The 5dπ level of NaH¹¹⁺ at R = 4 bohr

An electron in ℝ³ has H = −½Δ − 11/r_A − 1/r_B in atomic units, with A and B fixed 4 apart. In ξ = (r_A+r_B)/4 and η = (r_B−r_A)/4, 5dπ has axial angular momentum m = 1, 2 nodes in ξ and one node in η. We enclose the 5dπ eigenvalue E.

Bounds are rounded outwards (lower ones down, upper ones up). Gaps and percentages come from the printed numbers, unless stated otherwise.

At R = 0 the level is the 5d state of charge 12, at −72/25. 4pπ and 5dπ never cross, so at large R they end at −121/32 (n = 4 on A) and −121/50 (n = 5 on A), 5dπ with parabolic numbers n₁ = 2, n₂ = 1. The multipole series −121/50 − 1/R + 15/(22R²) + 225/(121R³) estimates −2.598, without proof.

With E = −(1/8)p², 2r_Ar_B(H−E) splits into
X = −∂(ξ²−1)∂ + 1/(ξ²−1) + p²(ξ²−1) − 48ξ on ξ > 1 and Y = −∂(1−η²)∂ + 1/(1−η²) + p²(1−η²) − 40η on |η| < 1.
Let α be X's third eigenvalue, and β Y's second. Both grow with p, and they cancel at the p of 5dπ. So any p and λ with α ≥ λ ≥ −β prove E ≥ −(1/8)p², and the reverse inequalities prove the reverse.

For a lower bound take p = 4.6 and λ = −5.5, and put ν = 48/2p = 120/23 and x = 9.2(ξ−1). Expand in Laguerre functions, f = √x e^(−x/2) Σ cₖLₖ⁽¹⁾(x), whose squared norms go as the binomials C(k+1,1). X is the diagonal 18.4(k+1) − ν(ν−1) − 48, plus D†D with D = x d/dx + x/2 − 97/23, minus 4.6/(x+18.4). D†D is a sum of squares that link neighbouring k. The last term is −1/4 plus more squares, since f²x/(x+18.4) is the minimum of (f−d)² + xd²/18.4 over a second series d with coefficients dₖ. Dropping the squares that reach k ≥ 4 can only lower X + 5.5. It leaves a diagonal tail ≥ 27.2 and this form, exact in the proof and rounded here:
−46.35c₀² − 55.91c₁² − 28.66c₂² + 35.38c₃² + (3.717c₀ + 2c₁)² + 2(2.717c₁ + 3c₂)² + 3(1.717c₂ + 4c₃)² + 0.25(c₀ − d₀)² + 0.5(c₁ − d₁)² + 0.75(c₂ − d₂)² + (c₃ − d₃)² + 0.02717(d₀ − d₁)² + 0.08152(d₁ − d₂)² + 0.1630(d₂ − d₃)².
Gaussian elimination, here and below on the exact form, gives the pivots 0.277 (d₀), −32.5 (c₀), 0.606 (d₁), −35.4 (c₁), 0.984 (d₂), 5.83 (c₂), 1.13 (d₃), 11.3 (c₃). Each negative one counts an eigenvalue under λ, and with 2 negative pivots, α ≥ −5.5.

On series Σ (2l+1)uₗPₗ⁽¹⁾(η) of associated Legendre functions, Y − 5.5 has the form Σ C(l+1,2)[(2l+1)(l²+l−45.5)uₗ² + 40(l+2)(uₗ−uₗ₊₁)² + 21.16(l+2)(l+3)(uₗ−uₗ₊₂)²/(2l+3)]. Dropping the squares that reach l ≥ 10 leaves a tail ≥ 64.5 and this symmetric 9×9 band matrix:
l | diagonal | to l+1 | to l+2 | pivot
1 | 40.28 | −120 | −50.78 | 40.3
2 | 188.9 | −480 | −181.4 | −169
3 | 747.0 | −1200 | −423.2 | 3047
4 | 2294 | −2400 | −807.9 | 2400
5 | 5833 | −4200 | −1367 | 3228
6 | 12905 | −6720 | −2133 | 4788
7 | 25714 | −10080 | −3137 | 8771
8 | 42831 | −14400 | – | 19460
9 | 55584 | – | – | 35092
With one negative pivot, β ≥ 5.5 and E ≥ −(1/8)(4.6)² ≥ −2.645.

For an upper bound keep every square, but set the coefficients with k ≥ 4 or l ≥ 10 to zero, which can only raise α and β. At p = 4.55, λ = −6 and ν = 480/91, X + 6 gives
−46.60c₀² − 56.80c₁² − 30.59c₂² + 32.01c₃² + (3.775c₀ + 2c₁)² + 2(2.775c₁ + 3c₂)² + 3(1.775c₂ + 4c₃)² + 4(0.7747c₃)² + 0.25(c₀ − d₀)² + 0.5(c₁ − d₁)² + 0.75(c₂ − d₂)² + (c₃ − d₃)² + 0.02747(d₀ − d₁)² + 0.08242(d₁ − d₂)² + 0.1648(d₂ − d₃)² + 0.2747d₃²,
with pivots 0.277 (d₀), −32.3 (c₀), 0.607 (d₁), −35.6 (c₁), 0.986 (d₂), 4.78 (c₂), 1.41 (d₃), −11.6 (c₃), so α < −6. Y − 6 gives Σ C(l+1,2)[(2l+1)(l²+l−46)uₗ² + 40(l+2)(uₗ−uₗ₊₁)² + 20.7025(l+2)(l+3)(uₗ−uₗ₊₂)²/(2l+3)]:
l | diagonal | to l+1 | to l+2 | pivot
1 | 37.69 | −120 | −49.69 | 37.7
2 | 177.5 | −480 | −177.5 | −205
3 | 715.7 | −1200 | −414.1 | 2640
4 | 2228 | −2400 | −790.5 | 2223
5 | 5712 | −4200 | −1338 | 2833
6 | 12705 | −6720 | −2087 | 3281
7 | 25407 | −10080 | −3069 | −596
8 | 46794 | −14400 | – | 468562
9 | 80745 | – | – | 86859
With 2 negative pivots, β < 6 and E < −2.587.

Keeping N Laguerre and L Legendre terms, and tuning p, gives these bounds on E. The spreads are the distances between the two bounds on α, and on β, at the true p.
N | L | α spread | β spread | lower | upper | gap/(−E) | time
0 | 0 | – | – | −6.94 | none | – | 6 ms
4 | 3 | 0.04 | 45 | −4.65 | −1.86 | 107% | 10 ms
4 | 5 | 0.04 | 11 | −2.98 | −2.41 | 22% | 8 ms
4 | 7 | 0.04 | 3 | −2.75 | −2.59 | 6.1% | 9 ms
4 | 9 | 0.04 | 0.08 | −2.6213 | −2.6154 | 0.23% | 7 ms
5 | 11 | 2×10⁻⁵ | 0.0008 | −2.616623 | −2.616583 | 0.0015% | 10 ms
5 | 13 | 2×10⁻⁵ | 3×10⁻⁶ | −2.6165876 | −2.6165863 | 5.0×10⁻⁵% | 9 ms
6 | 15 | 2×10⁻⁷ | 6×10⁻⁹ | −2.6165867778 | −2.6165867684 | 3.6×10⁻⁷% | 9 ms
The first row, with no squares, solves 12p + 24/p − 576/p² = 82.25. With long cuts but one whole group of squares omitted, the bound is −4.48 without 40(1−η) (71% too low), −3.45 without p²(1−η²) (32% too low), −3.06 without D†D (17% too low) and −2.6193 without the differences of the dₖ (0.10% too low). The estimate −2.598 was 0.71% too high.

Uncertified, the eigenfunctions of X and Y for 5dπ have ⟨ξ⟩ = 1.657, ⟨ξ²⟩ = 3.040, ⟨η⟩ = 0.636 and ⟨η²⟩ = 0.462. So ⟨1/r_A⟩ = (1/2)(1.657 + 0.636)/(3.040 − 0.462) = 0.445, ⟨1/r_B⟩ = (1/2)(1.657 − 0.636)/(3.040 − 0.462) = 0.198. Their unrounded values give ⟨−½Δ⟩ = 2.47 and, by the virial theorem, dE/dR = 0.036.

Stretching NaH¹¹⁺ in 5dπ, cuts that reach a gap of 0.01% before rounding give:
R | p | N | L | E
2 | 2.3 | 5 | 8 | [−2.7263, −2.7260]
4 | 4.6 | 5 | 11 | [−2.6167, −2.6165]
6 | 6.8 | 5 | 13 | [−2.5632, −2.5631]
10 | 11 | 5 | 16 | [−2.5120, −2.5118]
15 | 17 | 4 | 19 | [−2.4834, −2.4831]
30 | 33 | 4 | 26 | [−2.4527, −2.4524]